An entropy bound for a polygonal well

(a) A particle in the plane has H = −∇² + N (ħ²/2m = 1), where N = max[−3x − 3y, 2x − y, 3y, y − 3x]. Enclose its lowest energy E₀.
(b) As in (a), with N = max[3x, 3y, y − 3x, −3x − 3y, 2x − y].
(c) As in (a), with N = max[−3x − 3y, 6x, 3y, y − 3x].

Bounds are rounded outwards (lower ones down, upper ones up). Percentage gaps come from the rounded numbers as printed.

(a) Cut the polygon N ≤ 1 into triangles from the origin. The polygon's sides are
  −3x − 3y = 1 from (−1/3, 0) to (2/9, −5/9): area 5/54, |∇N|² = 18
  2x − y = 1 from (2/9, −5/9) to (2/3, 1/3): area 2/9, |∇N|² = 5
  3y = 1 from (2/3, 1/3) to (−2/9, 1/3): area 4/27, |∇N|² = 9
  y − 3x = 1 from (−2/9, 1/3) to (−1/3, 0): area 1/18, |∇N|² = 10
So its area is A = 5/54 + 2/9 + 4/27 + 1/18 = 14/27, and |∇N|² has the mean μ = (5/3 + 10/9 + 4/3 + 5/9)/(14/27) = 9.

The logarithmic Sobolev inequality and Gibbs's principle give βE₀ ≥ 2 + ln(πβ/Z) for every β > 0, where Z = ∫exp(−βN) = 2A/β². The best β makes the right side 3. The logarithmic Sobolev bound is E₀ ≥ 3(π/(2eA))^(1/3) = 3(27π/(28e))^(1/3) > 3.11.

The state exp(−aN²/2) has the energy μa + √(π/(4a)). The best width of the trial state gives E₀ ≤ 3(πμ/16)^(1/3) = 3(9π/16)^(1/3) < 3.63.

So 3.11 ≤ E₀ ≤ 3.63, a gap of 14% of the upper bound. A grid gives about 3.25 (uncertified).

(b) The polygon's sides are
  3x = 1 from (1/3, −1/3) to (1/3, 1/3): area 1/9, |∇N|² = 9
  3y = 1 from (1/3, 1/3) to (−2/9, 1/3): area 5/54, |∇N|² = 9
  y − 3x = 1 from (−2/9, 1/3) to (−1/3, 0): area 1/18, |∇N|² = 10
  −3x − 3y = 1 from (−1/3, 0) to (2/9, −5/9): area 5/54, |∇N|² = 18
  2x − y = 1 from (2/9, −5/9) to (1/3, −1/3): area 1/18, |∇N|² = 5
So its area is A = 1/9 + 5/54 + 1/18 + 5/54 + 1/18 = 11/27, and |∇N|² has the mean μ = (1 + 5/6 + 5/9 + 5/3 + 5/18)/(11/27) = 117/11.

The logarithmic Sobolev bound is E₀ ≥ 3(π/(2eA))^(1/3) = 3(27π/(22e))^(1/3) > 3.37.

The best width of the trial state gives E₀ ≤ 3(πμ/16)^(1/3) = 3(117π/176)^(1/3) < 3.84.

So 3.37 ≤ E₀ ≤ 3.84, a gap of 12% of the upper bound. A grid gives about 3.51 (uncertified).

(c) The polygon's sides are
  −3x − 3y = 1 from (−1/3, 0) to (1/6, −1/2): area 1/12, |∇N|² = 18
  6x = 1 from (1/6, −1/2) to (1/6, 1/3): area 5/72, |∇N|² = 36
  3y = 1 from (1/6, 1/3) to (−2/9, 1/3): area 7/108, |∇N|² = 9
  y − 3x = 1 from (−2/9, 1/3) to (−1/3, 0): area 1/18, |∇N|² = 10
So its area is A = 1/12 + 5/72 + 7/108 + 1/18 = 59/216, and |∇N|² has the mean μ = (3/2 + 5/2 + 7/12 + 5/9)/(59/216) = 1110/59.

The logarithmic Sobolev bound is E₀ ≥ 3(π/(2eA))^(1/3) = 3(108π/(59e))^(1/3) > 3.85.

The best width of the trial state gives E₀ ≤ 3(πμ/16)^(1/3) = 3(555π/472)^(1/3) < 4.64.

So 3.85 ≤ E₀ ≤ 4.64, a gap of 17% of the upper bound. A grid gives about 4.06 (uncertified).